Spectral gap of a quantum graph with eleven vertices and 18 wires

The wires are AB, AE, DE, EH, FG, FH, GJ of length 1; AD, AG, AI, BC, JK of length 2; BE, CD, CF, GH, HI, IJ of length 3. The Hamiltonian is −d²/dx², with ψ continuous and outgoing slopes that add up to zero at each vertex, so λ₁ = 0. Bound the gap λ₂. Does an extra wire raise it or lower it?

Bounds are rounded outwards (lower ones down, upper ones up). Percentages and ratios come from the printed bounds.

Cutting JK disconnects the graph, so rearrangement compares it only with an interval of the same length 35 (Nicaise): λ₂ ≥ π²/1225 ≥ 0.00805.

From above, take ψ linear on each wire, with A = −1, B = −3, C = −4, D = −3, E = −2, F = 0, G = 2, H = 0, I = 3, J = 5, K = 8.

wire | ℓ | ∫ψ′² | ∫ψ | ∫ψ²
AB | 1 | 4 | −2 | 13/3
AD | 2 | 2 | −4 | 26/3
AE | 1 | 1 | −3/2 | 7/3
AG | 2 | 9/2 | 1 | 2
AI | 2 | 8 | 2 | 14/3
BC | 2 | 1/2 | −7 | 74/3
BE | 3 | 1/3 | −15/2 | 19
CD | 3 | 1/3 | −21/2 | 37
CF | 3 | 16/3 | −6 | 16
DE | 1 | 1 | −5/2 | 19/3
EH | 1 | 4 | −1 | 4/3
FG | 1 | 4 | 1 | 4/3
FH | 1 | 0 | 0 | 0
GH | 3 | 4/3 | 3 | 4
GJ | 1 | 9 | 7/2 | 13
HI | 3 | 3 | 9/2 | 9
IJ | 3 | 4/3 | 12 | 49
JK | 2 | 9/2 | 13 | 86
all | 35 | 325/6 | −2 | 866/3

With its mean removed, λ₂ ≤ (325/6)/(866/3 − (−2)²/35) = 11375/60596 ≤ 0.1878.

On all such functions, ∫ψ′² − 0.18∫ψ² has the diagonal (3.02, 1.473, 0.6867, 1.473, 2.973, 2.033, 2.413, 2.187, 0.6867, 1.473, 0.38) and the off-diagonals −1.03 for ℓ = 1, −0.56 for ℓ = 2 and −0.4233 for ℓ = 3. Of its pivots 3.02, 1.12, 0.407, 0.676, −3.31, 2.22, 2.31, 2.40, 0.736, 0.868, 0.019, one is negative, so these functions' gap exceeds 0.18. The rest of a general ψ vanishes at the vertices, adds its energy without a cross term, and costs at least π²/9. By Cauchy–Schwarz, 1/λ₂ ≤ 1/0.18 + 9/π², so λ₂ ≥ 0.1546. Dividing the wires into equal elements, the same two arguments give:

length | nodes | lower | upper | width/upper | time
1 | 28 | 0.1684 | 0.1714 | 1.8% | 2 ms
1/2 | 63 | 0.16885 | 0.16959 | 0.44% | 4 ms
1/4 | 133 | 0.16895 | 0.16914 | 0.11% | 10 ms
1/8 | 273 | 0.168980 | 0.169026 | 0.027% | 50 ms

On a wire of length ℓ, a solution of energy k² is fixed by its end values, which allows an exact count. The number of levels below k² is Σ⌊kℓ/π⌋ plus the number of negative Gaussian pivots of the vertex matrix with diagonal Σ cot kℓ and off-diagonals −1/sin kℓ.

Here every kℓ is below π, so only the pivots count.

k | pivots, A to K | count
0.41108 | 7.38, 2.72, 0.947, 1.48, −10.2, 5.38, 5.54, 5.58, 1.71, 2.01, 2.6×10⁻⁵ | 1
0.41109 | 7.37, 2.72, 0.947, 1.48, −10.2, 5.37, 5.54, 5.58, 1.71, 2.01, −8.7×10⁻⁵ | 2

The count alone gives 0.1689867 ≤ λ₂ ≤ 0.1689950, and its lower bound is 21 times the first one.

An extra wire adds both a connection and some length. The same count is repeated for four of the 55 pairs of vertices, starting where the trial ψ differs most.

added | ℓ | trial ψ at its vertices | new λ₂ ≥ | new λ₂ ≤ | change of midpoint
CK | 1 | −4, 8 | 0.25758 | 0.25759 | +52%
CK | 3 | −4, 8 | 0.22588 | 0.22589 | +34%
CK | 8 | −4, 8 | 0.094384 | 0.094385 | −44%
CG | 1 | −4, 2 | 0.21482 | 0.21483 | +27%
CG | 3 | −4, 2 | 0.19145 | 0.19146 | +13%
CG | 8 | −4, 2 | 0.13400 | 0.13401 | −21%
AG | 1 | −1, 2 | 0.18591 | 0.18592 | +10%
AG | 3 | −1, 2 | 0.17636 | 0.17637 | +4.4%
AG | 8 | −1, 2 | 0.15023 | 0.15024 | −11%
FG | 1 | 0, 2 | 0.17333 | 0.17334 | +2.6%
FG | 3 | 0, 2 | 0.16766 | 0.16767 | −0.78%
FG | 8 | 0, 2 | 0.12348 | 0.12349 | −27%

Among these, the largest rise is 52%, for CK of length 1, and the largest fall is 44%, for CK of length 8.